Raising a lower bound with T1 and T2 operators, a few at a time: one C=N bond and one C–C σ bond of the molecule CC(=N)F

The molecule C₂H₄FN (SMILES CC(=N)F, with its heavy atoms numbered from the left). Bond lengths in Å: C1–C2 1.48; C2–N 1.24. We keep 6 electrons in 6 atom-centred combinations of RHF/6-31G* orbitals, and freeze the other 26. They are 1 = sp(C2→N), 2 = sp(N→C2), 3 = sp(C1→C2), 4 = sp(C2→C1), 5 = p(C2), 6 = p(N).

Let a_p and b_p remove an up and a down electron from orbital p, and E_pq = a_p†a_q + b_p†b_q. Then H = Σ h_pq E_pq + ½ Σ (pq|rs) (E_pq E_rs − δ_qr E_ps) is defined by these rounded integrals, with h_pq = h_qp and (pq|rs) = (qp|rs) = (rs|pq). Any others are set to zero. That can drop small repulsion integrals, apart from their mean field, which we add to h. With that and the rounding, this H is only a model of the active space. Energies are in millihartree.
h11 = −3051, h22 = −3134, h33 = −2179, h44 = −2940, h55 = −2735, h66 = −2619, h12 = −775, h13 = −69, h14 = −103, h23 = −85, h24 = 14, h34 = −520, h56 = −161
(11|11) = 843, (11|22) = 609, (11|33) = 364, (11|44) = 643, (11|55) = 643, (11|66) = 456, (22|22) = 1009, (22|33) = 277, (22|44) = 419, (22|55) = 445, (22|66) = 728, (33|33) = 782, (33|44) = 516, (33|55) = 378, (33|66) = 243, (44|44) = 856, (44|55) = 629, (44|66) = 337, (55|55) = 633, (55|66) = 367, (66|66) = 705
(12|12) = 19, (13|13) = 7, (14|14) = 48, (15|15) = 86, (16|16) = 6, (24|24) = 11, (25|25) = 3, (26|26) = 86, (34|34) = 16, (45|45) = 74, (56|56) = 7
(11|12) = 38, (11|13) = 31, (11|24) = −4, (11|34) = −6, (11|56) = 3, (22|12) = 21, (22|13) = 22, (22|14) = 8, (22|24) = −54, (22|34) = −4, (33|12) = −3, (33|13) = −36, (33|14) = 6, (33|24) = 19, (33|34) = 20, (33|56) = −9, (44|12) = −4, (44|24) = 37, (44|34) = 28, (44|56) = −17, (55|12) = 11, (55|13) = 14, (55|14) = 4, (55|24) = 13, (55|34) = 4, (55|56) = −6, (66|13) = 15, (66|14) = 9, (66|24) = −36, (66|56) = −8
(12|13) = 3, (12|14) = 3, (12|24) = −4, (12|56) = 8, (13|14) = −5, (13|34) = −3, (14|24) = −7, (14|34) = 3, (14|56) = 3, (15|16) = 13, (15|25) = 6, (15|26) = 27, (15|35) = 4, (15|45) = 43, (15|46) = −4, (16|25) = 4, (16|26) = 8, (16|45) = 5, (25|26) = 7, (25|45) = 5, (26|45) = 9, (26|46) = −7, (35|45) = 3, (45|46) = −7

E₀ is the lowest energy of this finite-basis H for 6 electrons with total spin 0. ⟨H⟩ is linear in the moments γ_pq = ⟨E_pq⟩ and Γ(pq|rs) = ⟨E_pq E_rs⟩ − δ_qr γ_ps, the spin-free one- and two-electron reduced density matrices (RDMs). As H is real, we can take the state to be real, with γ_pq = γ_qp and Γ(pq|rs) = Γ(rs|pq) = Γ(qp|sr). Minimizing ⟨H⟩ over all values of the moments that meet a chosen set of necessary conditions is a semidefinite program, and gives a lower bound (the variational 2-RDM method, or bootstrap).

Our operators are the excitations E_pq, the triplet excitations M_pq = √6 b_p†a_q, the singlet pairs S_pq = b_q a_p + b_p a_q, the triplet pairs T_pq = √6 a_q a_p, the hole pairs S† and T†, and c_p = √2 a_p and c†. The square roots only clear fractions. Averaging a state over all directions of its spin leaves γ and Γ unchanged, so we always do so, for trial states too. Then γ and Γ determine the averages of our operators' products, through ⟨a_p†a_q⟩ = γ_pq/2, ⟨a_p†b_r†b_s a_q⟩ = [2Γ(pq|rs) + Γ(ps|rq)]/6 and ⟨a_p†a_r†a_s a_q⟩ = [Γ(pq|rs) − Γ(ps|rq)]/6, and the same with a and b exchanged.

The N-representability conditions that we impose are:
- Sum rules, two for the number of electrons and one for the total spin: Σ γ_pp = 6, Σ_r Γ(pq|rr) = 5γ_pq and Σ_r Γ(pr|rq) = −γ_pq.
- The square O†O has ⟨O†O⟩ ≥ 0 for every real combination O of the operators in a chosen basis, so that their moment matrix ⟨A†B⟩ is positive semidefinite. It has a block for each type of operator, and the constant 1 counts as type E. Complete blocks give the P (S, T), Q (S†, T†) and G (E, M) conditions.

For a cubic operator O, the three-body terms cancel in the anticommutator {O†, O} = O†O + OO†, which we take as its square. So ⟨{O†, O}⟩ ≥ 0 is one more condition on the same moments (Erdahl). Cubic operators in the basis get blocks of their own, with entries ⟨{A†, B}⟩. The blocks Ec and Ma hold the products E_pq c_r (spin 1/2) and M_pq a_r (spin 3/2), and if complete they give the T2 condition. Sc and Ta hold S_pq c_r (spin 1/2) and T_pq a_r (spin 3/2), and give T1. Not all are independent, as S_pq c_r + S_qr c_p + S_rp c_q = 0. As in the T2′ condition, block Ec can also take linear operators L′ and L″, through ⟨(O + L′)†(O + L′) + (O + L″)(O + L″)†⟩ ≥ 0. We still write this as ⟨{O†, O}⟩, counting L′ and L″ among O's terms and marking them, as in c1′ and c1″.

This H is small enough to diagonalize, so we do that first. To make a trial state, we take the main kets of the exact lowest state, and optimize and round their amplitudes. This trial state, which we don't normalize, gives an upper bound. In its kets, pq creates the singlet pair a_p†b_q† + a_q†b_p†, and pp creates a_p†b_p†.
ψ = 100|12 34 56⟩ + 99|22 34 56⟩ + 88|22 44 56⟩ + 86|12 34 66⟩ + 85|12 44 56⟩ + 82|11 34 66⟩ + 81|12 33 56⟩ + 81|12 44 66⟩ + 77|22 33 56⟩ + 75|11 34 56⟩ + 75|11 44 66⟩ + 73|22 34 66⟩ + 72|22 44 66⟩ + 67|11 33 66⟩ + 67|12 33 66⟩ + 64|22 34 55⟩ + 63|11 33 56⟩ + 61|11 44 56⟩ + 55|22 33 66⟩ + 55|22 44 55⟩ + 54|22 33 55⟩ + 51|12 34 55⟩ + 45|12 33 55⟩ + 42|12 44 55⟩ + 33|11 34 55⟩ + 30|11 33 55⟩ + 26|11 44 55⟩ + 7|15 26 34⟩ + 6|12 36 45⟩ + 6|15 26 33⟩ + 6|15 26 44⟩ + 6|22 36 45⟩ − 5|11 22 34⟩ − 5|14 22 66⟩ − 4|11 22 33⟩ − 4|11 22 44⟩ + 4|11 24 66⟩ + 4|11 36 45⟩ − 4|11 55 66⟩ − 4|12 55 66⟩ − 4|13 22 66⟩ − 4|14 33 56⟩ − 4|22 55 66⟩ + 3|11 23 66⟩ + 3|13 44 56⟩ − 3|14 33 55⟩ − 3|14 33 66⟩ − 3|24 33 55⟩ − 3|24 33 56⟩ − 3|33 55 66⟩ − 3|34 55 66⟩ − 3|44 55 66⟩ − 2|11 22 56⟩ − 2|11 23 55⟩ + 2|11 26 35⟩ + 2|13 44 55⟩ + 2|15 22 36⟩ + 2|15 22 46⟩ + 2|15 36 44⟩ + 2|23 44 55⟩ − 2|24 33 66⟩ − 2|26 35 44⟩ − |11 25 46⟩ + |14 23 56⟩
Its energy is U ≈ −12241.841, and its correlation energy, counted from the determinant of its most occupied natural orbitals, is 65. The orbitals hold 0.91, 1.09, 0.96, 1.04, 0.83 and 1.17 electrons. By the gap we mean U minus the lower bound, and by a gain or loss a rise or fall of the lower bound. We also use E₀ to judge our progress and decide when to stop.

We start with every linear and quadratic operator in the basis. The bound is then −12247.26.

At each step we look for single operators or small groups that would rule out the current minimizer, and shortlist them, mainly by cheap estimates that use ψ. We try each candidate by solving again, and keep the one that raises the bound most per operator. Those that we show or work through are picked afterwards: the winner, and a sample that favours large gains and violations. Choices are made before rounding, and ties or very near ties are broken arbitrarily. Gains, losses and computed bounds follow from the rounded gaps, so a very small gain or loss shows as zero. Moments, matrix entries, weights and other diagnostics are each rounded from unrounded values, so they can disagree in the last digits, or show as zero when small. Numbers are computed in floating point unless they are called proved. Proved bounds are rounded outwards, and the windows between them come from the printed numbers, as do percentages. By the minimizer we mean the optimal moments, taken near their analytic centre if they aren't unique.

The dual solution is a certificate: it writes ⟨H⟩ as the bound plus nonnegative terms, such as weighted squares. A term's slack is its value in ψ, so the slacks add up to the gap and show where the bound, or ψ, falls short. In a tight certificate, an operator's square can therefore have a large weight only if the operator nearly annihilates ψ. A certificate's split into squares isn't unique, so squares that we quote in different places can come from different splits. If a square averages to −v at the minimizer, forcing it up to zero should raise the bound by about kv²/2, where k is its stiffness. A new operator often gains more than that, since it allows other squares too. One extra solve gives the stiffness of every square: 1/k = gᵀ(∇²Φ)⁻¹g, where g is the gradient of that average with respect to the independent moments, and Φ = −μ Σ log det is the interior-point solver's barrier, summed over the blocks and scalar inequalities, at the central path's point with μ = gap/200.

Step 1. The gap is 5.42. We try 30 candidates, and show 8.
Slack in each block or other part of the certificate, leaving out any that rounds to zero: E 3.4, M 1.0, S 0.2, S† 0.4, T 0.1, T† 0.3.
The off-diagonal moments that lower the minimizer's energy most, relative to ψ, are Γ(45|54) = −0.476 (−0.456 in ψ; coefficient 74 in ⟨H⟩, counting every term with this moment), Γ(15|54) = −0.013 (−0.001 in ψ; coefficient 86 in ⟨H⟩), Γ(15|45) = −0.010 (0.000 in ψ; coefficient 86 in ⟨H⟩) and Γ(14|14) = −0.010 (−0.002 in ψ; coefficient 48 in ⟨H⟩).
add | lowest eigenvector of the enlarged matrix | eigenvalue −v | eigenvector's square in ψ | k | kv²/2 | gain
E52c4, E53c4, E54c3, E63c3 | 0.8 E54c3 − 0.6 E53c4 + 0.2 E63c3 + 0.06 E52c4 | −0.0082 | 0.0052 | 10000 | 0.34 | 0.36
M23a5, M33a6, M44a6, M63a4 | 0.6 M63a4 + 0.6 M44a6 + 0.5 M33a6 + 0.04 M23a5 | −0.0073 | 0.0041 | 19000 | 0.51 | 0.65
M43a5, M44a6, M51a3, M63a4 | M63a4 + 0.1 M43a5 − 0.08 M44a6 + 0.05 M51a3 | −0.0088 | 0.0038 | 12000 | 0.46 | 0.51
M43a5, M51a3, M63a4 | M63a4 + 0.05 M43a5 + 0.05 M51a3 | −0.0074 | 0.0039 | 14000 | 0.38 | 0.43
S45c6, S56c2, S66c1, S66c2 | 0.8 S66c1 − 0.6 S56c2 − 0.1 S66c2 − 0.06 S45c6 | −0.0065 | 0.0018 | 10000 | 0.21 | 0.24
T12a5, T13a6, T34a5 | 0.9 T34a5 + 0.4 T12a5 − 0.04 T13a6 | −0.0029 | 0.00054 | 53000 | 0.22 | 0.35
T12a6 | T12a6 | −0.00038 | 0.0023 | 45000 | <0.01 | 0.01
T13a6, T34a5 | T34a5 − 0.04 T13a6 | −0.0025 | 0.00059 | 58000 | 0.18 | 0.28
We keep M23a5, M33a6, M44a6 and M63a4. To see why M44a6 and M33a6 go together, note that M44a6|12 34 56⟩ = −M33a6|12 34 56⟩ and M44a6|12 36 45⟩ = M33a6|12 34 56⟩. In ψ, |12 34 56⟩ and |12 36 45⟩ have amplitudes 100 and 6, so they cancel in M44a6 + 0.94 M33a6. Its square averages to 0.006 in ψ, against 1.7 for M44a6 alone. The new certificate has M33a6 in the square of M44a6 + 0.95 M33a6 + 0.53 M63a4 + 0.05 M23a5, with weight 87.

Step 2. The gap is 4.77. We try 32 candidates, and show 9.
(a) The minimizer has Γ(34|43) = 0.577 (0.571 in ψ; coefficient 16 in ⟨H⟩) and Γ(33|44) = 0.581 (0.575 in ψ). For A = M44a6, B = M33a6, C = M23a5 and D = M32a6,
⟨{A†, A}⟩ = 3γ44 − 3Γ(44|44) − Γ(44|66) − 2Γ(46|64) = 1.6592
⟨{A†, B}⟩ = −Γ(33|44) − 2Γ(34|43) = −1.73505, ⟨{B†, B}⟩ = 3γ33 − 3Γ(33|33) − Γ(33|66) − 2Γ(36|63) = 1.8180
⟨{A†, C}⟩ = 0, ⟨{B†, C}⟩ = −2Γ(23|65) − Γ(25|63) = −0.064, ⟨{C†, C}⟩ = 3γ22 − 2Γ(22|33) − 2Γ(22|55) − Γ(23|32) − Γ(25|52) + Γ(33|55) − Γ(35|53) = 1.42
⟨{A†, D}⟩ = −Γ(23|44) − 2Γ(24|43) = 0.034, ⟨{B†, D}⟩ = −3Γ(23|33) + Γ(23|66) − Γ(26|63) = 0.034, ⟨{C†, D}⟩ = 0, ⟨{D†, D}⟩ = 3γ33 − 2Γ(22|33) + Γ(22|66) − Γ(23|32) − Γ(26|62) − 2Γ(33|66) − Γ(36|63) = 1.58
So O = A + 0.96B + 0.04C − 0.04D has ⟨{O†, O}⟩ = −0.0021, against 0.0033 in ψ.
Adding M32a6 would give the enlarged matrix the lowest eigenvalue −0.0013, whose eigenvector's square has stiffness 210000, which suggests a gain of 0.18. It gains 0.23.
(b) The minimizer has Γ(35|53) = −0.367 (−0.376 in ψ; coefficient 0 in ⟨H⟩) and Γ(34|43) = 0.577 (0.571 in ψ; coefficient 16 in ⟨H⟩). For A = M53a4 and B = M33a6,
⟨{A†, A}⟩ = 3γ55 + Γ(33|44) − 2Γ(33|55) − Γ(34|43) − Γ(35|53) − 2Γ(44|55) − Γ(45|54) = −0.0013
⟨{A†, B}⟩ = −2Γ(35|46) − Γ(36|45) = −0.046, ⟨{B†, B}⟩ = 3γ33 − 3Γ(33|33) − Γ(33|66) − 2Γ(36|63) = 1.82
So O = A + 0.03B has ⟨{O†, O}⟩ = −0.0024, against 0.0022 in ψ.
Adding M53a4 would give eigenvalue −0.0031 and stiffness 19000, so we expect 0.09. It gains 0.12.
(c) The minimizer has Γ(35|53) = −0.367 (−0.376 in ψ; coefficient 0 in ⟨H⟩) and Γ(34|43) = 0.577 (0.571 in ψ; coefficient 16 in ⟨H⟩). For A = T34a5 and B = T13a6,
⟨{A†, A}⟩ = 6 − 3γ33 − 3γ44 − 3γ55 + Γ(33|44) + Γ(33|55) − Γ(34|43) − Γ(35|53) + Γ(44|55) − Γ(45|54) = −0.0013
⟨{A†, B}⟩ = −Γ(14|65) + Γ(15|64) = 0.054, ⟨{B†, B}⟩ = 6 − 3γ11 − 3γ33 − 3γ66 + Γ(11|33) + Γ(11|66) − Γ(13|31) − Γ(16|61) + Γ(33|66) − Γ(36|63) = 1.55
So O = A − 0.04B has ⟨{O†, O}⟩ = −0.0031, against 0.00064 in ψ.
Adding T13a6 and T34a5 would give eigenvalue −0.0032 and stiffness 47000, so we expect 0.24. They gain 0.29, and separately they gain 0.00 and 0.04.
Gains from other candidates: E45c4, E63c4 and E64c3 → 0.06; M13a5 → 0.02; M41a6 → 0.22; M42a5 → 0.14; M44a5 → 0.09; M55a6 → 0.06.
We keep M32a6, which takes two electrons from sp(N→C2) and p(N) and puts one into sp(C1→C2).

Step 3. The gap is 4.54. We try 48 candidates, and show 13.
Terms with most slack, taking at most one from each block: the square of E51 + 0.77 E15 + 0.68 E25 − 0.53 E52 + … with weight 74 has 0.6; the square of M44a6 + 0.95 M33a6 + 0.44 M63a4 + 0.05 M23a5 + … with weight 107 has 0.37; the square of T12† + 0.87 T56† − 0.26 T34† + 0.1 T13† + … with weight 81 has 0.25.
(a) The minimizer has Γ(12|21) = 0.545 (0.537 in ψ; coefficient 19 in ⟨H⟩) and Γ(26|62) = −0.6428 (−0.6455 in ψ; coefficient 86 in ⟨H⟩). For A = T12a6 and B = T24a5,
⟨{A†, A}⟩ = 6 − 3γ11 − 3γ22 − 3γ66 + Γ(11|22) + Γ(11|66) − Γ(12|21) − Γ(16|61) + Γ(22|66) − Γ(26|62) = −0.0014
⟨{A†, B}⟩ = −Γ(14|65) + Γ(15|64) = 0.055, ⟨{B†, B}⟩ = 6 − 3γ22 − 3γ44 − 3γ55 + Γ(22|44) + Γ(22|55) − Γ(24|42) − Γ(25|52) + Γ(44|55) − Γ(45|54) = 1.55
So O = A − 0.04B has ⟨{O†, O}⟩ = −0.0033, against 0.00064 in ψ.
Adding T12a6 and T24a5 would give eigenvalue −0.0033 and stiffness 40000, so we expect 0.22. They gain 0.22, and separately they gain 0.03 and 0.00.
(b) The minimizer has Γ(35|53) = −0.366 (−0.376 in ψ; coefficient 0 in ⟨H⟩) and Γ(34|43) = 0.577 (0.571 in ψ; coefficient 16 in ⟨H⟩). For A = M53a4 and B = M33a6,
⟨{A†, A}⟩ = 3γ55 + Γ(33|44) − 2Γ(33|55) − Γ(34|43) − Γ(35|53) − 2Γ(44|55) − Γ(45|54) = −0.0017
⟨{A†, B}⟩ = −2Γ(35|46) − Γ(36|45) = −0.046, ⟨{B†, B}⟩ = 3γ33 − 3Γ(33|33) − Γ(33|66) − 2Γ(36|63) = 1.82
So O = A + 0.03B has ⟨{O†, O}⟩ = −0.0028, against 0.0022 in ψ.
Adding M53a4 would give eigenvalue −0.0034 and stiffness 20000, so we expect 0.12. It gains 0.11.
(c) The minimizer has Γ(35|53) = −0.366 (−0.376 in ψ; coefficient 0 in ⟨H⟩) and Γ(34|43) = 0.577 (0.571 in ψ; coefficient 16 in ⟨H⟩). For A = M53a4, B = M33a5 and C = M43a5,
⟨{A†, A}⟩ = 3γ55 + Γ(33|44) − 2Γ(33|55) − Γ(34|43) − Γ(35|53) − 2Γ(44|55) − Γ(45|54) = −0.0017
⟨{A†, B}⟩ = −3Γ(35|45) = 0.04, ⟨{B†, B}⟩ = 3γ33 − 3Γ(33|33) − Γ(33|55) − 2Γ(35|53) = 1.65
⟨{A†, C}⟩ = −3Γ(45|45) = 0.04, ⟨{B†, C}⟩ = 3γ34 − 3Γ(33|34) − 2Γ(34|55) − Γ(35|54) = 0.31, ⟨{C†, C}⟩ = 3γ44 − 2Γ(33|44) + Γ(33|55) − Γ(34|43) − Γ(35|53) − 2Γ(44|55) − Γ(45|54) = 1.33
So O = A − 0.02B − 0.02C has ⟨{O†, O}⟩ = −0.0035, against 0.0018 in ψ.
Adding M33a5, M43a5 and M53a4 would give eigenvalue −0.0051 and stiffness 14000, so we expect 0.18. They gain 0.40, and separately they gain 0.07, 0.01 and 0.11.
Gains from other candidates: M14a5 → 0.02; M34a6 → 0.06; M65a6 → 0.00; S36c4 and S46c3 → 0.05; S36c4, S46c3 and S55c6 → 0.13; S55c1, S55c2 and S56c1 → 0.08; T12a6 and T14a6 → 0.21; T13a6 and T34a5 → 0.22; T23a5 and T34a5 → 0.21; T23a5, T34a5 and T34a6 → 0.21.
We keep M33a5, M43a5 and M53a4. The new certificate has M33a5 in the square of M44a6 + 0.85 M33a6 − 0.62 M53a4 + 0.05 M33a5 + …, with weight 96, and its cross terms with M33a5 supply −8.3 of the coefficient −18 of Γ(33|56) in ⟨H⟩.

Step 4. The gap is 4.14. We try 31 candidates, and show 8.
The minimizer has Γ(35|53) = −0.366 (−0.376 in ψ; coefficient 0 in ⟨H⟩) and Γ(34|43) = 0.5737 (0.5714 in ψ; coefficient 16 in ⟨H⟩). For A = M33a5, B = M53a4 and C = M44a5,
⟨{A†, A}⟩ = 3γ33 − 3Γ(33|33) − Γ(33|55) − 2Γ(35|53) = 1.6422
⟨{A†, B}⟩ = −3Γ(35|45) = 0.0455, ⟨{B†, B}⟩ = 3γ55 + Γ(33|44) − 2Γ(33|55) − Γ(34|43) − Γ(35|53) − 2Γ(44|55) − Γ(45|54) = 0.0020
⟨{A†, C}⟩ = −Γ(33|44) − 2Γ(34|43) = −1.7254, ⟨{B†, C}⟩ = 3Γ(35|45) = −0.0455, ⟨{C†, C}⟩ = 3γ44 − 3Γ(44|44) − Γ(44|55) − 2Γ(45|54) = 1.8124
So O = A − B + 0.93C has ⟨{O†, O}⟩ = −0.0039, against 0.0050 in ψ.
Adding M44a5 would give eigenvalue −0.0025 and stiffness 50000, so we expect 0.16. It gains 0.18.
Other candidates:
add | eigenvector | −v | in ψ | k | kv²/2 | gain
M24a5 | 0.9 M53a4 + 0.2 M63a4 + 0.2 M33a6 + 0.021 M24a5 + … | −0.00054 | 0.0022 | 120000 | 0.02 | 0.03
M24a6 | M53a4 + 0.1 M33a6 + 0.1 M44a6 + 0.05 M24a6 + … | −0.00050 | 0.0024 | 62000 | 0.01 | 0.02
M44a5, M65a6 | 0.6 M65a6 + 0.5 M33a5 + 0.4 M44a5 − 0.4 M53a4 + … | −0.0061 | 0.0046 | 7300 | 0.14 | 0.26
M51a4 | M53a4 − 0.1 M44a6 − 0.08 M33a6 − 0.017 M51a4 + … | −0.00045 | 0.0016 | 96000 | 0.01 | 0.03
M52a4 | 0.7 M63a4 − 0.6 M44a6 − 0.4 M33a6 + 0.04 M52a4 + … | −0.00059 | 0.0022 | 36000 | 0.01 | 0.02
M55a6 | 0.8 M55a6 − 0.5 M44a6 − 0.3 M33a6 + 0.2 M43a5 + … | −0.0029 | 0.0055 | 8000 | 0.03 | 0.07
M65a6 | 0.7 M65a6 − 0.7 M53a4 − 0.2 M63a4 + 0.06 M33a5 + … | −0.0029 | 0.0049 | 12000 | 0.05 | 0.12
We keep M44a5, which takes two electrons from sp(C2→C1) and p(C2) and puts one into sp(C2→C1). Note that (M33a5)†|12 34 56⟩ = −(M44a5)†|12 34 56⟩ and (M33a5)†|12 36 45⟩ = (M44a5)†|12 34 56⟩. In ψ, |12 34 56⟩ and |12 36 45⟩ have amplitudes 100 and 6, so they cancel in the adjoint of M33a5 + 0.94 M44a5. Its square averages to 0.005 in ψ, against 1.7 for M33a5 alone. The new certificate has M44a5 in the square of M33a5 + 0.93 M44a5 − 0.92 M53a4 − 0.08 M43a5 + …, with weight 37, and its cross terms with M44a5 supply 17 of the coefficient 56 of Γ(34|44) in ⟨H⟩.

Step 5. The gap is 3.96. We try 31 candidates, and show 7.
Slack by part: E 2.35, M 0.32, S 0.28, S† 0.28, T 0.10, T† 0.28, Ma 0.35.
Off the diagonal, the energy is lowered most by Γ(15|54) = −0.013 (−0.001 in ψ; coefficient 86 in ⟨H⟩), Γ(15|45) = −0.008 (0.000 in ψ; coefficient 86 in ⟨H⟩), γ23 = 0.028 (0.024 in ψ; coefficient −170 in ⟨H⟩) and Γ(45|54) = −0.464 (−0.456 in ψ; coefficient 74 in ⟨H⟩).
Gains from some candidates: M14a6 → 0.03; M52a3 → 0.05; M55a6 → 0.14; M62a3 → 0.01; M65a6 → 0.08; T12a3 and T35a6 → 0.08; T25a6 and T35a6 → 0.06.
A larger group can help where its members can't. So when progress is slow, we may also add many of a block's operators at once, and repeatedly drop those that the certificate needs least. Of the groups along the way that are small enough for one step (never over 14) and keep over 15% of the gain that the pruning starts with, we take the one that gains most per operator. Blocks that are hardly violated or lack fewer than four operators are left out. A dash means that the operators added gain too little to be worth pruning, or that pruning left no such group. In blocks Ec, Ma and Sc the pruning starts from only 64 of the missing operators.
block | lowest eigenvalue if complete | missing operators | gain from all | group left by pruning | its gain | per operator
Ec | −0.017 | 228 | 3.28 | E11c2, E51c6, E52c5, E54c6, E55c1, E56c1, E61c6, E63c6, E66c1, c2′, c3′ | 0.07 | 0.006
Ma | −0.016 | 81 | 2.41 | M11a4, M22a4, M23a4, M31a3, M32a3, M42a3, M42a4, M51a3, M51a5, M51a6, M52a5, M52a6, M62a5, M64a6 | 0.49 | 0.035
Sc | −0.018 | 90 | 2.59 | S11c6, S14c6, S15c2, S15c4, S22c6, S33c5, S33c6, S35c4, S36c4, S44c5, S45c3, S55c2, S56c2, S66c1 | 0.30 | 0.021
Ta | −0.0047 | 20 | 0.38 | T12a3, T35a6 | 0.08 | 0.040
We keep M55a6, which takes two electrons from p(C2) and p(N) and puts one into p(C2).

Step 6. The gap is 3.82. We try 49 candidates, and show 8.
The minimizer has Γ(35|53) = −0.369 (−0.376 in ψ; coefficient 0 in ⟨H⟩) and Γ(13|31) = −0.430 (−0.439 in ψ; coefficient 7 in ⟨H⟩). For A = T35a6 and B = T12a3,
⟨{A†, A}⟩ = 6 − 3γ33 − 3γ55 − 3γ66 + Γ(33|55) + Γ(33|66) − Γ(35|53) − Γ(36|63) + Γ(55|66) − Γ(56|65) = 0.0023
⟨{A†, B}⟩ = Γ(15|26) − Γ(16|25) = −0.0041, ⟨{B†, B}⟩ = 6 − 3γ11 − 3γ22 − 3γ33 + Γ(11|22) + Γ(11|33) − Γ(12|21) − Γ(13|31) + Γ(22|33) − Γ(23|32) = 0.0038
So O = A + 0.8B has ⟨{O†, O}⟩ = −0.0018, against 0.0013 in ψ.
Adding T12a3 and T35a6 would give eigenvalue −0.0012 and stiffness 130000, so we expect 0.09. They gain 0.08, though neither helps alone.
Other candidates:
add | eigenvector | −v | in ψ | k | kv²/2 | gain
M34a5 | 0.5 M53a4 − 0.5 M34a5 − 0.5 M43a5 − 0.3 M44a6 + … | −0.0049 | 0.0027 | 4300 | 0.05 | 0.05
M52a3 | 0.6 M53a4 − 0.5 M33a5 − 0.5 M44a5 − 0.022 M52a3 + … | −0.00057 | 0.00094 | 270000 | 0.04 | 0.07
M51a4 | 0.7 M53a4 − 0.5 M33a5 − 0.5 M44a5 − 0.02 M51a4 + … | −0.00057 | 0.0010 | 240000 | 0.04 | 0.07
S56c2, S66c1, S66c2 | 0.8 S66c1 − 0.6 S56c2 − 0.1 S66c2 | −0.0035 | 0.0027 | 8100 | 0.05 | 0.05
T12a6, T14a6 | T12a6 − 0.04 T14a6 | −0.0015 | 0.00080 | 82000 | 0.09 | 0.11
T12a6, T24a5 | T12a6 − 0.04 T24a5 | −0.0016 | 0.00064 | 76000 | 0.10 | 0.11
T13a6, T34a5 | T34a5 − 0.04 T13a6 | −0.0016 | 0.00064 | 76000 | 0.10 | 0.11
We keep M52a3, which takes two electrons from sp(N→C2) and sp(C1→C2) and puts one into p(C2).

Step 7. The gap is 3.75. We try 49 candidates, and show 10.
(a) The minimizer has Γ(45|45) = −0.0105 (−0.0070 in ψ; coefficient 74 in ⟨H⟩) and Γ(35|53) = −0.370 (−0.376 in ψ; coefficient 0 in ⟨H⟩). For A = M53a4, B = M34a5 and C = M43a5,
⟨{A†, A}⟩ = 3γ55 + Γ(33|44) − 2Γ(33|55) − Γ(34|43) − Γ(35|53) − 2Γ(44|55) − Γ(45|54) = 0.0026
⟨{A†, B}⟩ = 3Γ(35|35) = −0.0212, ⟨{B†, B}⟩ = 3γ33 − 2Γ(33|44) − 2Γ(33|55) − Γ(34|43) − Γ(35|53) + Γ(44|55) − Γ(45|54) = 1.198
⟨{A†, C}⟩ = −3Γ(45|45) = 0.0314, ⟨{B†, C}⟩ = −3Γ(34|34) = −1.2598, ⟨{C†, C}⟩ = 3γ44 − 2Γ(33|44) + Γ(33|55) − Γ(34|43) − Γ(35|53) − 2Γ(44|55) − Γ(45|54) = 1.344
So O = A − 0.4B − 0.4C has ⟨{O†, O}⟩ = −0.0020, against 0.0027 in ψ.
Adding M34a5 would give eigenvalue −0.0054 and stiffness 4200, so we expect 0.06. It gains 0.07.
(b) The minimizer has Γ(12|21) = 0.543 (0.537 in ψ; coefficient 19 in ⟨H⟩) and Γ(56|65) = 0.6279 (0.6245 in ψ; coefficient 7 in ⟨H⟩). For A = M51a2, B = M55a6, C = M33a6 and D = M52a3,
⟨{A†, A}⟩ = 3γ55 + Γ(11|22) − 2Γ(11|55) − Γ(12|21) − Γ(15|51) − 2Γ(22|55) − Γ(25|52) = 0.00334
⟨{A†, B}⟩ = Γ(15|26) − Γ(16|25) = −0.00411, ⟨{B†, B}⟩ = 3γ55 − 3Γ(55|55) − Γ(55|66) − 2Γ(56|65) = 0.0098
⟨{A†, C}⟩ = 0, ⟨{B†, C}⟩ = −Γ(33|55) − 2Γ(35|53) = −0.082, ⟨{C†, C}⟩ = 3γ33 − 3Γ(33|33) − Γ(33|66) − 2Γ(36|63) = 1.80
⟨{A†, D}⟩ = Γ(12|23) − Γ(13|22) + 2Γ(13|55) + Γ(15|53) = 0.043, ⟨{B†, D}⟩ = Γ(25|36) − Γ(26|35) = 0.001, ⟨{C†, D}⟩ = Γ(25|36) + 2Γ(26|35) = 0.01, ⟨{D†, D}⟩ = 3γ55 + Γ(22|33) − 2Γ(22|55) − Γ(23|32) − Γ(25|52) − 2Γ(33|55) − Γ(35|53) = 1.31
So O = A + 0.6B + 0.03C − 0.03D has ⟨{O†, O}⟩ = −0.00085, against 0.0022 in ψ.
Adding M51a2 would give eigenvalue −0.0014 and stiffness 69000, so we expect 0.07. It gains 0.09.
Gains from other candidates: M31a6 → 0.02; M41a6 → 0.05; M61a3 → 0.02; S56c2, S66c1 and S66c2 → 0.05; T12a6 and T14a6 → 0.08; T12a6 and T24a5 → 0.10; T14a6, T34a5 and T34a6 → 0.05; T23a5, T34a5 and T34a6 → 0.11.
We keep M51a2, which takes two electrons from sp(C2→N) and sp(N→C2) and puts one into p(C2).

Step 8. The gap is 3.66. We try 31 candidates, and show 10.
(a) The minimizer has Γ(12|21) = 0.543 (0.537 in ψ; coefficient 19 in ⟨H⟩) and Γ(14|65) = −0.042 (−0.034 in ψ; coefficient 6 in ⟨H⟩). For A = M51a2, B = M63a4, C = M62a4 and D = M52a3,
⟨{A†, A}⟩ = 3γ55 + Γ(11|22) − 2Γ(11|55) − Γ(12|21) − Γ(15|51) − 2Γ(22|55) − Γ(25|52) = 0.0044
⟨{A†, B}⟩ = 0, ⟨{B†, B}⟩ = 3γ66 + Γ(33|44) − 2Γ(33|66) − Γ(34|43) − Γ(36|63) − 2Γ(44|66) − Γ(46|64) = 0.0040
⟨{A†, C}⟩ = 2Γ(14|65) + Γ(15|64) = −0.0650, ⟨{B†, C}⟩ = Γ(23|44) − 2Γ(23|66) − Γ(24|43) − Γ(26|63) = 0.0271, ⟨{C†, C}⟩ = 3γ66 + Γ(22|44) − 2Γ(22|66) − Γ(24|42) − Γ(26|62) − 2Γ(44|66) − Γ(46|64) = 1.539
⟨{A†, D}⟩ = Γ(12|23) − Γ(13|22) + 2Γ(13|55) + Γ(15|53) = 0.0411, ⟨{B†, D}⟩ = 2Γ(24|65) + Γ(25|64) = −0.0074, ⟨{C†, D}⟩ = −2Γ(34|65) − Γ(35|64) = −1.314, ⟨{D†, D}⟩ = 3γ55 + Γ(22|33) − 2Γ(22|55) − Γ(23|32) − Γ(25|52) − 2Γ(33|55) − Γ(35|53) = 1.310
So O = A − 0.7B + 0.17C + 0.13D has ⟨{O†, O}⟩ = −0.0016, against 0.0074 in ψ.
Adding M62a4 would give eigenvalue −0.0030 and stiffness 22000, so we expect 0.10. It gains 0.20.
(b) The minimizer has Γ(12|21) = 0.543 (0.537 in ψ; coefficient 19 in ⟨H⟩). For A = T12a6 and B = T24a5,
⟨{A†, A}⟩ = 6 − 3γ11 − 3γ22 − 3γ66 + Γ(11|22) + Γ(11|66) − Γ(12|21) − Γ(16|61) + Γ(22|66) − Γ(26|62) = 0.0012
⟨{A†, B}⟩ = −Γ(14|65) + Γ(15|64) = 0.062, ⟨{B†, B}⟩ = 6 − 3γ22 − 3γ44 − 3γ55 + Γ(22|44) + Γ(22|55) − Γ(24|42) − Γ(25|52) + Γ(44|55) − Γ(45|54) = 1.54
So O = A − 0.04B has ⟨{O†, O}⟩ = −0.0013, against 0.00064 in ψ.
Adding T12a6 and T24a5 would give eigenvalue −0.0013 and stiffness 85000, so we expect 0.07. They gain 0.08, though neither helps alone.
Gains from other candidates: M11a6 → 0.06; M13a6 → 0.04; M14a6 → 0.09; M23a6 → 0.10; M24a5 → 0.04; M34a5 → 0.07; M42a6 → 0.03; M52a4 → 0.07.
We keep M62a4, which takes two electrons from sp(N→C2) and sp(C2→C1) and puts one into p(N).

Step 9. The gap is 3.46. We try 48 candidates, and show 9.
add | eigenvector | −v | in ψ | k | kv²/2 | gain
M23a6 | 0.7 M55a6 + 0.5 M51a2 + 0.4 M53a4 + 0.03 M23a6 + … | −0.00089 | 0.0026 | 150000 | 0.06 | 0.09
M14a6 | 0.6 M55a6 + 0.5 M53a4 + 0.5 M51a2 − 0.03 M14a6 + … | −0.00083 | 0.0024 | 180000 | 0.06 | 0.09
M34a5 | 0.5 M34a5 + 0.5 M43a5 − 0.4 M55a6 − 0.4 M53a4 + … | −0.0068 | 0.0032 | 3800 | 0.09 | 0.07
M42a5 | 0.5 M44a6 + 0.5 M33a6 − 0.4 M44a5 − 0.04 M42a5 + … | −0.00033 | 0.0017 | 280000 | 0.02 | 0.03
M51a4 | 0.8 M53a4 + 0.4 M63a4 + 0.3 M51a2 − 0.2 M51a4 + … | −0.0018 | 0.0032 | 7100 | 0.01 | 0.03
M62a3 | 0.9 M63a4 − 0.2 M51a2 − 0.1 M62a4 − 0.05 M62a3 + … | −0.0015 | 0.0027 | 21000 | 0.02 | 0.05
T12a5, T12a6, T14a5 | 0.8 T12a6 + 0.7 T12a5 − 0.023 T14a5 | −0.0014 | 0.00093 | 23000 | 0.02 | 0.02
T13a4, T45a6 | 0.7 T45a6 + 0.7 T13a4 | −0.0024 | 0.0028 | 5600 | 0.02 | 0.02
T23a5, T34a5 | T34a5 − 0.04 T23a5 | −0.0010 | 0.00076 | 89000 | 0.04 | 0.05
We keep M23a6, which takes two electrons from sp(C1→C2) and p(N) and puts one into sp(N→C2).

Step 10. The gap is 3.37. We try 48 candidates, and show 10.
add | eigenvector | −v | in ψ | k | kv²/2 | gain
M13a5 | 0.6 M44a6 − 0.5 M55a6 + 0.4 M33a6 − 0.2 M13a5 + … | −0.0024 | 0.0029 | 17000 | 0.05 | 0.10
M14a5 | 0.8 M53a4 − 0.3 M33a5 − 0.3 M44a5 − 0.1 M14a5 + … | −0.00077 | 0.0025 | 30000 | 0.01 | 0.03
M22a6 | 0.9 M55a6 + 0.3 M51a2 + 0.1 M53a4 + 0.03 M22a6 + … | −0.00091 | 0.0024 | 80000 | 0.03 | 0.07
M31a6 | 0.6 M33a5 + 0.5 M44a5 − 0.4 M53a4 + 0.014 M31a6 + … | −0.00025 | 0.0011 | 610000 | 0.02 | 0.03
M34a5 | 0.5 M34a5 + 0.5 M43a5 − 0.4 M55a6 − 0.4 M53a4 + … | −0.0074 | 0.0031 | 3900 | 0.11 | 0.09
M43a6 | 0.6 M33a5 + 0.5 M44a5 + 0.4 M63a4 + 0.1 M43a6 + … | −0.00090 | 0.0020 | 56000 | 0.02 | 0.03
M51a4 | 0.8 M53a4 + 0.3 M55a6 + 0.3 M51a2 − 0.2 M51a4 + … | −0.0019 | 0.0034 | 7800 | 0.01 | 0.04
T12a3, T25a6 | 0.7 T12a3 − 0.7 T25a6 | −0.0017 | 0.0028 | 5400 | 0.01 | 0.01
T12a6, T14a6 | T12a6 − 0.04 T14a6 | −0.0010 | 0.00078 | 90000 | 0.05 | 0.05
T12a6, T23a5, T34a5 | 0.9 T34a5 + 0.4 T12a6 − 0.04 T23a5 | −0.0013 | 0.0010 | 79000 | 0.07 | 0.08
We keep M13a5, which takes two electrons from sp(C1→C2) and p(C2) and puts one into sp(C2→N).

Step 11. The gap is 3.27. We try 48 candidates, and show 6.
Terms with most slack: the square of E33 + 0.87 E44 + 0.58 E55 − 2.22 + … with weight 301 has 0.6; the square of M55a6 − 0.98 M44a6 + 0.87 M51a2 + 0.74 M53a4 + … with weight 38 has 0.25; the square of S44 − 0.7 S34 + 0.5 S55 + 0.39 S11 + … with weight 33 has 0.17.
add | eigenvector | −v | in ψ | k | kv²/2 | gain
M11a6 | 0.9 M55a6 + 0.2 M51a2 + 0.1 M43a5 − 0.04 M11a6 + … | −0.00094 | 0.0023 | 59000 | 0.03 | 0.06
M24a5 | 0.5 M44a6 + 0.5 M33a6 + 0.5 M51a2 + 0.1 M24a5 + … | −0.00062 | 0.0015 | 110000 | 0.02 | 0.04
M34a5 | 0.5 M34a5 + 0.5 M43a5 − 0.4 M55a6 − 0.3 M53a4 + … | −0.0055 | 0.0024 | 3900 | 0.06 | 0.05
M51a4 | 0.7 M53a4 + 0.4 M51a2 + 0.4 M55a6 − 0.2 M51a4 + … | −0.0010 | 0.0025 | 14000 | 0.01 | 0.02
T12a6, T24a5 | T12a6 − 0.04 T24a5 | −0.00067 | 0.00058 | 82000 | 0.02 | 0.02
T13a6, T23a6, T34a5 | T34a5 − 0.04 T13a6 + 0.018 T23a6 | −0.0011 | 0.00074 | 71000 | 0.04 | 0.05
We keep M11a6, which takes two electrons from sp(C2→N) and p(N) and puts one into sp(C2→N).

Step 12. The gap is 3.21. We try 48 candidates, and show 13.
(a) For A = S55c2, B = S56c1 and C = S66c1,
⟨{A†, A}⟩ = 8 − 4γ22 − 8γ55 + 4Γ(22|55) + 4Γ(55|55) = 1.6481
⟨{A†, B}⟩ = 2Γ(12|65) = 2.02399, ⟨{B†, B}⟩ = 4 − 2γ11 − 2γ55 − 2γ66 + Γ(11|55) + Γ(11|66) + 2Γ(55|66) + 2Γ(56|65) = 2.5207
⟨{A†, C}⟩ = 0, ⟨{B†, C}⟩ = −4γ56 + 2Γ(11|56) + 4Γ(56|66) = 0.2461, ⟨{C†, C}⟩ = 8 − 4γ11 − 8γ66 + 4Γ(11|66) + 4Γ(66|66) = 1.649
So O = A − 0.81B + 0.12C has ⟨{O†, O}⟩ = −0.0010, against 0.0036 in ψ.
Adding S55c2, S56c1 and S66c1 would give eigenvalue −0.00066 and stiffness 8200, so we expect less than 0.01. They gain 0.00.
(b) The minimizer has Γ(35|53) = −0.3729 (−0.3759 in ψ; coefficient 0 in ⟨H⟩). For A = M33a5, B = M44a5, C = M34a5 and D = M43a5,
⟨{A†, A}⟩ = 3γ33 − 3Γ(33|33) − Γ(33|55) − 2Γ(35|53) = 1.6513
⟨{A†, B}⟩ = −Γ(33|44) − 2Γ(34|43) = −1.7212, ⟨{B†, B}⟩ = 3γ44 − 3Γ(44|44) − Γ(44|55) − 2Γ(45|54) = 1.7987
⟨{A†, C}⟩ = −3Γ(33|34) + Γ(34|55) − Γ(35|54) = −0.1787, ⟨{B†, C}⟩ = 3γ34 − 3Γ(34|44) − 2Γ(34|55) − Γ(35|54) = 0.1811, ⟨{C†, C}⟩ = 3γ33 − 2Γ(33|44) − 2Γ(33|55) − Γ(34|43) − Γ(35|53) + Γ(44|55) − Γ(45|54) = 1.1976
⟨{A†, D}⟩ = 3γ34 − 3Γ(33|34) − 2Γ(34|55) − Γ(35|54) = 0.3108, ⟨{B†, D}⟩ = −3Γ(34|44) + Γ(34|55) − Γ(35|54) = −0.3084, ⟨{C†, D}⟩ = −3Γ(34|34) = −1.2596, ⟨{D†, D}⟩ = 3γ44 − 2Γ(33|44) + Γ(33|55) − Γ(34|43) − Γ(35|53) − 2Γ(44|55) − Γ(45|54) = 1.3443
So O = A + 0.9B − 0.7C − 0.7D has ⟨{O†, O}⟩ = −0.0033, against 0.0082 in ψ.
Adding M34a5 would give eigenvalue −0.0060 and stiffness 4000, so we expect 0.07. It gains 0.05.
Gains from other candidates: M11a5 → 0.02; M14a5 → 0.04; M14a6 → 0.02; M21a5 → 0.01; M22a5 → 0.02; M41a5 → 0.02; T12a3 and T25a6 → 0.00; T13a6, T23a6 and T34a5 → 0.05; T13a6 and T34a5 → 0.02; T23a5 and T34a5 → 0.02; T24a6 and T34a5 → 0.00.
We keep M34a5, which takes two electrons from sp(C2→C1) and p(C2) and puts one into sp(C1→C2).

Step 13. The gap is 3.16. We try 48 candidates, and show 10.
add | eigenvector | −v | in ψ | k | kv²/2 | gain
M11a5, M12a5, M21a5 | 0.6 M12a5 + 0.4 M21a5 − 0.3 M51a2 + 0.3 M33a5 + … | −0.0042 | 0.0026 | 8700 | 0.08 | 0.22
M12a5, M21a5 | 0.4 M51a2 − 0.4 M12a5 − 0.4 M55a6 + 0.3 M11a6 + … | −0.0022 | 0.0018 | 24000 | 0.06 | 0.11
M12a5, M21a5, M22a5 | 0.6 M12a5 + 0.4 M21a5 − 0.3 M51a2 + 0.3 M33a5 + … | −0.0039 | 0.0026 | 9900 | 0.08 | 0.22
M14a5 | 0.5 M53a4 + 0.4 M55a6 + 0.3 M43a5 − 0.2 M14a5 + … | −0.0014 | 0.0030 | 13000 | 0.01 | 0.03
M14a6 | 0.5 M53a4 − 0.4 M33a5 − 0.3 M44a5 − 0.2 M14a6 + … | −0.00085 | 0.0030 | 23000 | 0.01 | 0.02
M31a6 | 0.5 M43a5 + 0.4 M34a5 − 0.4 M53a4 + 0.03 M31a6 + … | −0.00058 | 0.0019 | 87000 | 0.01 | 0.03
M42a5 | 0.6 M55a6 + 0.5 M51a2 − 0.3 M44a6 + 0.04 M42a5 + … | −0.00031 | 0.0012 | 290000 | 0.01 | 0.03
M51a3 | 0.8 M63a4 − 0.3 M33a5 − 0.3 M44a5 + 0.04 M51a3 + … | −0.00076 | 0.0011 | 31000 | 0.01 | 0.02
M51a4 | 0.8 M53a4 + 0.4 M51a2 − 0.3 M51a4 + 0.2 M55a6 + … | −0.0023 | 0.0034 | 6300 | 0.02 | 0.04
T23a5, T23a6, T34a5 | T34a5 − 0.04 T23a5 + 0.016 T23a6 | −0.0010 | 0.0010 | 82000 | 0.04 | 0.04
We keep M11a5, M12a5 and M21a5.

Step 14. The gap is 2.935. We try 48 candidates, and show 6.
Off the diagonal, the energy is lowered most by Γ(15|54) = −0.010 (−0.001 in ψ; coefficient 86 in ⟨H⟩), Γ(15|45) = −0.007 (0.000 in ψ; coefficient 86 in ⟨H⟩), Γ(14|41) = −0.475 (−0.466 in ψ; coefficient 48 in ⟨H⟩) and γ23 = 0.0257 (0.0239 in ψ; coefficient −170 in ⟨H⟩).
add | eigenvector | −v | in ψ | k | kv²/2 | gain
M14a5 | 0.5 M53a4 − 0.3 M44a6 + 0.3 M55a6 − 0.2 M14a5 + … | −0.0014 | 0.0023 | 17000 | 0.017 | 0.044
M31a6 | 0.5 M43a5 + 0.5 M34a5 + 0.4 M12a5 + 0.03 M31a6 + … | −0.0012 | 0.0021 | 52000 | 0.037 | 0.048
M41a5 | 0.5 M43a5 + 0.4 M34a5 + 0.4 M12a5 − 0.03 M41a5 + … | −0.0011 | 0.0023 | 69000 | 0.042 | 0.073
T14a5, T34a5 | T34a5 − 0.04 T14a5 | −0.00045 | 0.00091 | 87000 | 0.009 | 0.010
T23a5, T34a5 | T34a5 − 0.04 T23a5 | −0.00061 | 0.00074 | 96000 | 0.018 | 0.020
T24a6, T34a5 | T34a5 − 0.03 T24a6 | −0.00040 | 0.00048 | 89000 | 0.007 | 0.008
We keep M41a5, which takes two electrons from sp(C2→N) and p(C2) and puts one into sp(C2→C1).

Step 15. The gap is 2.862. We try 48 candidates, and show 7.
Slack by part: E 1.63, M 0.11, S 0.23, S† 0.15, T 0.03, T† 0.10, Ma 0.61.
add | eigenvector | −v | in ψ | k | kv²/2 | gain
M12a6 | 0.6 M12a5 + 0.4 M21a5 − 0.3 M11a6 + 0.07 M12a6 + … | −0.00073 | 0.0014 | 130000 | 0.035 | 0.079
M13a6 | 0.5 M53a4 − 0.4 M12a5 − 0.3 M44a6 − 0.05 M13a6 + … | −0.00040 | 0.0019 | 150000 | 0.012 | 0.030
M14a5 | 0.4 M53a4 + 0.4 M43a5 + 0.4 M55a6 − 0.2 M14a5 + … | −0.00094 | 0.0018 | 26000 | 0.011 | 0.036
M21a6 | 0.6 M12a5 + 0.4 M21a5 + 0.4 M51a2 − 0.1 M21a6 + … | −0.00075 | 0.0013 | 96000 | 0.027 | 0.065
M51a4 | 0.8 M53a4 + 0.5 M51a2 − 0.2 M51a4 + 0.2 M43a5 + … | −0.0014 | 0.0022 | 12000 | 0.012 | 0.030
T12a5, T12a6 | 0.7 T12a5 + 0.7 T12a6 | −0.00058 | 0.00073 | 33000 | 0.006 | 0.007
T23a5, T23a6, T34a5 | T34a5 − 0.04 T23a5 + 0.013 T23a6 | −0.00073 | 0.00085 | 86000 | 0.023 | 0.026
We keep M12a6, which takes two electrons from sp(N→C2) and p(N) and puts one into sp(C2→N).

Step 16. The gap is 2.783. We try 47 candidates, and show 7.
add | eigenvector | −v | in ψ | k | kv²/2 | gain
M13a6 | 0.5 M53a4 − 0.5 M12a5 − 0.3 M21a5 − 0.05 M13a6 + … | −0.00040 | 0.0017 | 170000 | 0.014 | 0.037
M14a5 | 0.4 M55a6 + 0.4 M53a4 − 0.4 M12a5 − 0.2 M14a5 + … | −0.0010 | 0.0018 | 26000 | 0.013 | 0.037
M24a6 | 0.6 M12a5 − 0.4 M53a4 + 0.4 M21a5 − 0.06 M24a6 + … | −0.00040 | 0.0015 | 230000 | 0.018 | 0.040
M31a6 | 0.6 M55a6 + 0.4 M33a6 + 0.4 M44a6 − 0.06 M31a6 + … | −0.00038 | 0.00080 | 280000 | 0.020 | 0.025
M51a4 | 0.8 M53a4 + 0.4 M51a2 − 0.2 M33a5 − 0.2 M51a4 + … | −0.0011 | 0.0018 | 14000 | 0.008 | 0.026
T12a6, T14a5, T24a5 | T12a6 − 0.04 T24a5 − 0.016 T14a5 | −0.00087 | 0.00067 | 77000 | 0.029 | 0.033
T23a5, T34a5 | T34a5 − 0.03 T23a5 | −0.00053 | 0.00073 | 90000 | 0.013 | 0.015
We keep M24a6, which takes two electrons from sp(C2→C1) and p(N) and puts one into sp(N→C2).

In tables, O combines the new operators, and perhaps some already in the basis, so that its square has a negative average at the minimizer.

Steps 17 to 28, showing only what we keep:
step | gap | add | O | ⟨{O†, O}⟩ | in ψ | gain
17 | 2.743 | M24a5 | (no short one found with round coefficients and a sizeable violation) | – | – | 0.038
18 | 2.705 | M42a5 | (no short one found with round coefficients and a sizeable violation) | – | – | 0.035
19 | 2.670 | M41a6 | (no short one found with round coefficients and a sizeable violation) | – | – | 0.085
20 | 2.585 | M21a6 | (no short one found with round coefficients and a sizeable violation) | – | – | 0.025
21 | 2.560 | M22a5 | (no short one found with round coefficients and a sizeable violation) | – | – | 0.037
22 | 2.523 | M14a6 | (no short one found with round coefficients and a sizeable violation) | – | – | 0.032
23 | 2.491 | M34a6 | (no short one found with round coefficients and a sizeable violation) | – | – | 0.037
24 | 2.454 | M51a3 | (no short one found with round coefficients and a sizeable violation) | – | – | 0.048
25 | 2.406 | M43a6 | (no short one found with round coefficients and a sizeable violation) | – | – | 0.045
26 | 2.361 | M61a4 | (no short one found with round coefficients and a sizeable violation) | – | – | 0.040
27 | 2.321 | M61a3 | (no short one found with round coefficients and a sizeable violation) | – | – | 0.043
28 | 2.278 | M61a2 | M61a2 − 0.18 M12a6 − 0.18 M21a6 − 0.06 M61a4 + 0.05 M11a6 − 0.04 M51a3 | −0.00039 | 0.0012 | 0.043

At steps 1, 14 and 20 we also tried adding many operators at once and pruning them, but got no better small group. With 35 operators added, the bound is −12244.076 and the gap is 2.235. We stop here, after trying one more step and undoing it, because its best candidate, S11c2, S14c3, S33c2, S33c4, S35c6, S44c2, S44c3, S55c2, S56c1, S66c1 and S66c2, found by adding many operators at once and pruning them, would gain 0.238, which is only 0.022 per operator.

To judge what completing one block would gain, we can add up kv²/2 over the negative eigenvectors that it would have at the last minimizer:
block | lowest eigenvalue | Σ kv²/2 | gain
Ec | −0.0070 | 4.1 | 1.559
Ma | −0.0072 | 0.80 | 0.689
Sc | −0.013 | 1.9 | 0.928
Ta | −0.00069 | 0.023 | 0.023
Completing every cubic block would leave a gap of 0.676.

To see which of the first 18 choices still matter, we take each out of the final basis in turn:
operators | gain when added | loss if removed now
M23a5, M33a6, M44a6, M63a4 | 0.65 | 0.527
M32a6 | 0.23 | 0.022
M33a5, M43a5, M53a4 | 0.40 | 0.80
M44a5 | 0.18 | 0.153
M55a6 | 0.14 | 0.307
M52a3 | 0.07 | 0.011
M51a2 | 0.09 | 0.065
M62a4 | 0.20 | 0.033
M23a6 | 0.09 | 0.015
M13a5 | 0.10 | 0.040
M11a6 | 0.06 | 0.145
M34a5 | 0.05 | 0.059
M11a5, M12a5, M21a5 | 0.22 | 0.380
M41a5 | 0.073 | 0.049
M12a6 | 0.079 | 0.097
M24a6 | 0.040 | 0.023
M24a5 | 0.038 | 0.024
M42a5 | 0.035 | 0.061

The sum-of-squares certificate for the conditions that we chose, rounded to rational numbers and verified in exact arithmetic, proves E₀ ≥ −12244.076. These are some of its main squares:
weight | operator | slack
165 | M55a6 − 0.25 M53a4 − 0.23 M33a5 + 0.22 M63a4 + … | 0.13
136 | M22a5 + 0.85 M11a5 + 0.5 M44a5 + 0.49 M33a5 + … | 0.10
82 | M51a2 − 0.43 M61a2 + 0.23 M43a5 + 0.21 M21a6 + … | 0.11
55 | M33a5 + 0.82 M44a5 + 0.61 M21a6 + 0.57 M63a4 + … | 0.11
44 | M12a5 + 0.92 M44a6 − 0.85 M53a4 + 0.76 M33a6 + … | 0.16
26 | M63a4 − 0.36 M61a2 + 0.33 M21a6 + 0.33 M43a5 + … | 0.06
Note that (M22a5)†|12 34 56⟩ = −(M11a5)†|12 34 56⟩ and (M22a5)†|15 26 34⟩ = (M11a5)†|12 34 56⟩. In ψ, |12 34 56⟩ and |15 26 34⟩ have amplitudes 100 and 7, so they cancel in the adjoint of M22a5 + 0.93 M11a5. Its square averages to 0.006 in ψ, against 1.5 for M22a5 alone.

With the trial state, we have proved −12244.076 ≤ E₀ ≤ −12241.841, a window of 2.235, or 3.4% of ψ's correlation energy. Our earlier diagonalization gave E₀ ≈ −12242.443, so the lower bound is off by 1.633 and the upper by 0.602.